Bounds on the lowest ²B₂ and ⁴B₂ levels of He₃³⁺ (isosceles triangle with apex angle 120°, R = 0.8 bohr)

Three electrons move in the continuum around fixed nuclei: He(1) and He(3) are each a distance R from He(2), at an angle of 120°, where R = 0.8. In atomic units Ĥ = h₁ + h₂ + h₃ + 1/r₁₂ + 1/r₁₃ + 1/r₂₃, with h = −∇²/2 − 2/r_He(1) − 2/r_He(2) − 2/r_He(3). Energies omit the nuclear repulsion, 2·4/0.8 + 4/1.3856 ≈ 12.887. The point group is C2v, with He(1) at (0, 0.69, −0.13), He(2) at (0, 0, 0.27) and He(3) at (0, −0.69, −0.13). In each of the sectors ²B₂ (transforming like y) and ⁴B₂, the levels are E₀ ≤ E₁ ≤ …, with each multiplet counted once. Enclose E₀.

Bounds are rounded outwards (lower ones and ρ down, upper ones up). Percentage gaps come from the printed numbers.

The simplest bound unites the centres. With the hydrogen-like g_A = −∇²/2 − 6/r_A, h = (1/3)g_He(1) + (1/3)g_He(2) + (1/3)g_He(3), so dropping the repulsion and filling each g's shells gives at least −40.5 for doublets (1s² 2s) and −27 for quartets (1s 2s 2p). The states of h below −0.84 are counted by the eigenvalues above 1 of its Birman–Schwinger kernel. Expanding that in 1950 Sturmians, with a bound on the rest, shows that eigenvalue number 31 is at most 0.968, so there are only 30: 13×a₁ + 7×b₂ + 7×b₁ + 3×a₂. Gaussian orbitals |i⟩ approximate those, and 6×a₁ + 3×b₂ + a₂ + 3×b₁ more allow for correlation. Bounds on their residuals prove h ≥ Σ eᵢ|i⟩⟨i| − 0.84(1 − P), where P projects on all 43. These are the main ones used below, with their radius about the centre of charge, their mean inverse distance from each kind of centre (which shows where they sit) and their e:

orbital | √⟨r²⟩ | ⟨1/r_He(1)⟩ | ⟨1/r_He(2)⟩ | e
1a₁ | 0.693 | 1.44 | 2.15 | −7.114
1b₂ | 0.980 | 1.63 | 1.17 | −4.972
2a₁ | 1.12 | 1.06 | 1.40 | −3.728
1b₁ | 1.26 | 0.86 | 1.00 | −3.291
3a₁ | 1.6 | 0.77 | 0.97 | −2.808
4a₁ | 1.7 | 0.85 | 0.71 | −2.333
2b₂ | 1.9 | 0.69 | 0.68 | −2.079
1a₂ | 1.9 | 0.66 | 0.64 | −2.008
3b₂ | 2.3 | 0.63 | 0.57 | −1.988
5a₁ | 2.1 | 0.55 | 0.59 | −1.820

Without repulsion a configuration has its bare energy, the sum of its e. Bazley's projection restores part of the repulsion: by Cauchy–Schwarz, 1/r₁₂ is at least the operator that is (Q r₁₂ Q)⁻¹ on a set Q of orbital pairs and 0 elsewhere. One use of it is to split Ĥ into pairs, as half the sum of hᵢ + hⱼ + 2/rᵢⱼ. Each term is then above −10.425 (³B₂) as a triplet and −11.714 (¹A₁) as a singlet. That gives (3/4)(−10.425 − 11.714) ≥ −16.605 for doublets, which have on average 3/2 pairs of each kind, and (3/2)(−10.425) ≥ −15.638 for quartets, whose three pairs are all triplets. With the three projected repulsions kept together, a state with an electron outside P is only known to lie above the other two electrons' bound plus that electron's −0.84. That is a ceiling on the bounds, at −12.909 − 0.84 = −13.749 for doublets and −11.237 − 0.84 = −12.077 for quartets. With all pairs in Q, the sectors with the lowest bounds are:

sector | lowest configuration | bare | configurations | E₀ ≥
²B₂ | (1a₁)² 1b₂ | −7.114 − 7.114 − 4.972 = −19.200 | 6620 | −16.005
²A₁ | (1a₁)² 2a₁ | −7.114 − 7.114 − 3.728 = −17.956 | 7184 | −14.919
²B₁ | (1a₁)² 1b₁ | −7.114 − 7.114 − 3.291 = −17.519 | 6620 | −14.644
²A₂ | (1a₁)² 1a₂ | −7.114 − 7.114 − 2.008 = −16.236 | 6064 | −13.846
⁴B₂ | 1a₁ 1b₂ 2a₁ | −7.114 − 4.972 − 3.728 = −15.814 | 3100 | −13.397
⁴A₂ | 1a₁ 1b₂ 1b₁ | −7.114 − 4.972 − 3.291 = −15.377 | 2948 | −13.058
⁴A₁ | 1a₁ 1b₂ 2b₂ | −7.114 − 4.972 − 2.079 = −14.165 | 3193 | −12.318
⁴B₁ | 1a₁ 2a₁ 1b₁ | −7.114 − 3.728 − 3.291 = −14.133 | 3100 | −12.190

The next bare energies in ²B₂ are (1a₁)² 2b₂ at −16.307, (1a₁)² 3b₂ at −16.216 and 1a₁ 1b₂ 2a₁ at −15.814. The next bare energies in ⁴B₂ are 1a₁ 1b₂ 3a₁ at −14.894, 1a₁ 1b₂ 4a₁ at −14.419 and 1a₁ 1b₂ 5a₁ at −13.906. With Q limited to pairs of the lowest orbitals (45 s in all), the ceiling and the first two levels' bounds are:

orbitals | ²B₂ ceiling | E₀ ≥ | E₁ ≥ | ⁴B₂ ceiling | E₀ ≥ | E₁ ≥
2 | −13.909 | −16.330 | −15.149 | −12.158 | −15.047 | −14.127
3 | −13.889 | −16.300 | −15.129 | −12.152 | −14.121 | −13.646
4 | −13.883 | −16.295 | −15.123 | −12.152 | −14.121 | −13.646
6 | −13.852 | −16.232 | −15.092 | −12.129 | −13.557 | −13.110
9 | −13.848 | −16.201 | −14.184 | −12.119 | −13.526 | −13.100
13 | −13.842 | −16.194 | −14.178 | −12.118 | −13.510 | −12.907
30 | −13.827 | −16.164 | −14.071 | −12.110 | −13.489 | −12.881
36 | −13.818 | −16.132 | −14.055 | −12.105 | −13.465 | −12.870
43 | −13.749 | −16.005 | −13.968 | −12.077 | −13.397 | −12.809

For a normalized ψ of K symmetrized correlated Gaussians, λ = ⟨Ĥ⟩ is an upper bound and r = (Ĥ − λ)ψ is the residual. If λ < ρ ≤ E₁, then (Ĥ − E₀)(Ĥ − ρ) ≥ 0, which gives Temple's E₀ ≥ λ − ‖r‖²/(ρ − λ). Even with half its kinetic energy, h is certified to stay above −9.5. So with T the electrons' kinetic energy and any s > 0, Ĥ + c ≥ (T + s)/2 for c = 28.5 + s/2. Dividing the product by Ĥ + c discounts the residual's short wavelengths, and gives the weighted bound E₀ ≥ λ − μ(ρ + c)/(ρ − λ) for a certified μ ≥ 2⟨r|(T + s)⁻¹|r⟩. Both norms are rounded up far enough to cover the rounding of λ.

²B₂ has ρ = −13.968, s = 5 and c = 31:

K | λ | ‖r‖² | μ | Temple's bound | weighted bound | seconds
2 | −15.284 | 22.9 | 0.835 | −32.7 | −26.091 | 0.2
4 | −15.663 | 19.6 | 0.382 | −27.3 | −19.502 | 0.5
8 | −15.795 | 13.1 | 0.152 | −22.97 | −17.213 | 1
16 | −15.854 | 9.78 | 0.0668 | −21.04 | −16.458 | 2.1
32 | −15.877 | 6.41 | 0.0235 | −19.24 | −16.087 | 5.7
64 | −15.8857 | 3.05 | 0.00596 | −17.48 | −15.9387 | 22
128 | −15.8878 | 1.62 | 0.00153 | −16.732 | −15.9014 | 77

In the last row ρ − λ = 1.9198, so the weighted bound subtracts 0.00153·17.032/1.9198 ≤ 0.0136.

⁴B₂ has ρ = −12.809, s = 5 and c = 31:

K | λ | ‖r‖² | μ | Temple's bound | weighted bound | seconds
2 | −12.693 | 20.9 | 0.770 | no bound | no bound | 0.2
4 | −13.019 | 18.5 | 0.460 | −101.2 | −52.866 | 0.4
8 | −13.239 | 13.3 | 0.196 | −44.2 | −21.531 | 1.0
16 | −13.313 | 8.84 | 0.0766 | −30.9 | −16.078 | 2.6
32 | −13.345 | 5.70 | 0.0281 | −24.0 | −14.299 | 7.5
64 | −13.356 | 3.45 | 0.00763 | −19.67 | −13.610 | 25
128 | −13.3588 | 1.96 | 0.00240 | −16.93 | −13.4383 | 84

In the last row ρ − λ = 0.5498, so the weighted bound subtracts 0.00240·18.191/0.5498 ≤ 0.0795.

Here are the lower bounds together. In brackets is each one's gap to the best upper bound, relative to the ionization energy (the ion's ground energy, from a separate trial function, less this level's upper bound: −12.840 + 15.887 = 3.047 for ²B₂) and the mean electron repulsion (2.316 for ⁴B₂).

method | ²B₂ | ⁴B₂
united centres | −40.5 (808%) | −27 (589%)
bare | −19.200 (109%) | −15.814 (106%)
pairs | −16.605 (24%) | −15.638 (98%)
Bazley, 43 orbitals | −16.005 (3.8%) | −13.397 (1.6%)
Temple | −16.732 (28%) | −16.93 (154%)
weighted | −15.9014 (0.45%) | −13.4383 (3.4%)
E₀ ∈ | [−15.9014, −15.8878] | [−13.397, −13.3588]

⁴B₂ − ²B₂ is in [2.4908, 2.5426], and the first row whose bound on ⁴B₂ proves that order is "bare". Adding at least 12.886 for the centres puts ²B₂ above −3.016, at least 2.984 above separated ground-state He⁺ + He⁺ + He⁺ (−2 − 2 − 2 = −6). Adding at least 12.886 for the centres puts ⁴B₂ above −0.511, at least 5.489 above separated ground-state He⁺ + He⁺ + He⁺. The lowest doublet is ²B₂, as the same methods give ²A₁ ≥ −14.919, ²B₁ ≥ −14.644 and ²A₂ ≥ −13.846. The lowest quartet is ⁴B₂, as the same methods give ⁴A₂ ≥ −13.058, ⁴A₁ ≥ −12.318 and ⁴B₁ ≥ −12.190. The last trial functions have these means, which are not bounds (Σ runs over the electrons or their pairs, and equivalent centres are averaged):

state | kinetic energy | r₁₂ | Σ1/rᵢⱼ | Σ1/r_He(1) | Σ1/r_He(2)
²B₂ | 8.357 | 1.24 | 3.083 | 4.336 | 4.993
⁴B₂ | 8.770 | 1.51 | 2.316 | 3.933 | 4.357